Model of an ion on its first red and second blue sidebands with a Stark term and a Kerr term: sixth level of a sector

A doublet (σz = ±1, σ₊ = σ₋† = |↑⟩⟨↓|) couples to an untruncated oscillator a. In units of a's quantum,
H = a†a + 0.5σz + 0.5σz a†a + 0.1a†²a² + 0.2(aσ₊ + a†σ₋) + 0.1(a†²σ₊ + a²σ₋).
Enclose the sixth-lowest eigenvalue E among the states that H connects to |0,↓⟩ (no quanta).

Bounds are rounded outwards (lower ones down, upper ones up). Gaps and percentage errors come from the printed numbers.

aσ₊ annihilates |0,↓⟩, and a†²σ₊ and a†σ₋ alternately generate |0,↓⟩, |2,↑⟩, |3,↓⟩, |5,↑⟩, |6,↓⟩, …. In this chain d(n) = ⟨n|H|n⟩ and β(n) = ⟨n−1|H|n⟩², counting sites from 0.
|3j,↓⟩: d(2j) = 3j − 0.5 − 0.5(3j) + 0.1(3j)(3j−1) = 0.9j² + 1.2j − 0.5, β(2j) = 0.04(3j).
|3j+2,↑⟩: d(2j+1) = (3j+2) + 0.5 + 0.5(3j+2) + 0.1(3j+2)(3j+1) = 0.9j² + 5.4j + 3.7, β(2j+1) = 0.01(3j+2)(3j+1).
Thus d = −0.5, 3.7, 1.6, 10, 5.5, 18.1, 11.2, 28, … and β = 0, 0.02, 0.12, 0.2, 0.24, 0.56, 0.36, 1.1, ….

For any weight q > 0, a link can lower the energy by at most qψ(n)² + (β/q)ψ(n−1)², by a completed square. So H ≥ diag R, with R(n) = d(n) − q(n) − β(n+1)/q(n+1) and q(0) = 0. For the tail, q(2j) = 0.625(3j) and q(2j+1) = 1.25(3j+2) give
R(2j) = 0.9j² + 1.2j − 0.5 − 0.625(3j) − 0.008(3j+1) = 0.9j² − 0.699j − 0.508,
R(2j+1) = 0.9j² + 5.4j + 3.7 − 1.25(3j+2) − 0.064 = 0.9j² + 1.65j + 1.136.
Beyond site 8, R(n) ≥ R(10) = 18.497 ≥ x = 11.083, so there the pivots of H − x, eliminated inwards by p(n) = d(n) − x − β(n+1)/p(n+1), are at least q(n). From q(9) = 17.5, rounding down:
p(8): 7.617 − 1.82/17.5 → 7.513
p(7): 16.917 − 0.48/7.513 → 16.853
p(6): 0.117 − 1.1/16.853 → 0.051
p(5): 7.017 − 0.36/0.051 → −0.042
p(4): −5.583 + 0.56/0.042 → 7.75
p(3): −1.083 − 0.24/7.75 → −1.114
p(2): −9.483 + 0.2/1.114 → −9.304
p(1): −7.383 + 0.12/9.304 → −7.371
p(0): −11.583 + 0.02/7.371 → −11.581
With five negative pivots, Sylvester's law of inertia allows at most five levels below x, so E ≥ 11.083.

Cutting the chain after site 8 can only raise each level (Ritz). At x = 11.085, rounding up:
p(8): 7.615 → 7.615
p(7): 16.915 − 0.48/7.615 → 16.852
p(6): 0.115 − 1.1/16.852 → 0.05
p(5): 7.015 − 0.36/0.05 → −0.185
p(4): −5.585 + 0.56/0.185 → −2.557
p(3): −1.085 + 0.24/2.557 → −0.991
p(2): −9.485 + 0.2/0.991 → −9.283
p(1): −7.385 + 0.12/9.283 → −7.372
p(0): −11.585 + 0.02/7.372 → −11.582
Six are negative, so E < 11.085.

Likewise, with more digits and enough sites to converge, for levels 1 to 7:
level | uncoupled | lower | upper
1 | −0.5 | −0.5049 | −0.5048
2 | 1.6 | 1.5214 | 1.5215
3 | 3.7 | 3.7594 | 3.7595
4 | 5.5 | 5.4040 | 5.4041
5 | 10 | 10.0752 | 10.0753
6 | 11.2 | 11.0841 | 11.0842
7 | 18.1 | 18.1947 | 18.1948
Levels 5 and 6 stay at least 1.00 apart.

Levels 5 to 7 have the mean spacing D ≈ 4.06. Each row is a separate certificate, whose pivots keep more digits than the worked ones.
last site kept | lower (pivots) | upper (chain cut there) | gap/D | time
5 | 5.4 (tail) | 18.2 | 3.2 | 4 ms
6 | 11.069 | 11.149 | 0.020 | 5 ms
7 | 11.08416 | 11.08442 | 6.4e-5 | 5 ms
8 | 11.0841662 | 11.0841696 | 8.4e-7 | 4 ms
9 | 11.0841675349 | 11.0841675396 | 1.2e-9 | 3 ms
(tail): set by the least R further out.

The uncertified eigenvector's largest weight is 99% on |9,↓⟩, with ⟨a†a⟩ ≈ 9.00 and ⟨σz⟩ ≈ −0.978. Second-order perturbation theory about site 6 gives 11.2 − 0.36/6.9 − 1.1/16.8 ≈ 11.08235, which is too low by 0.045% of D.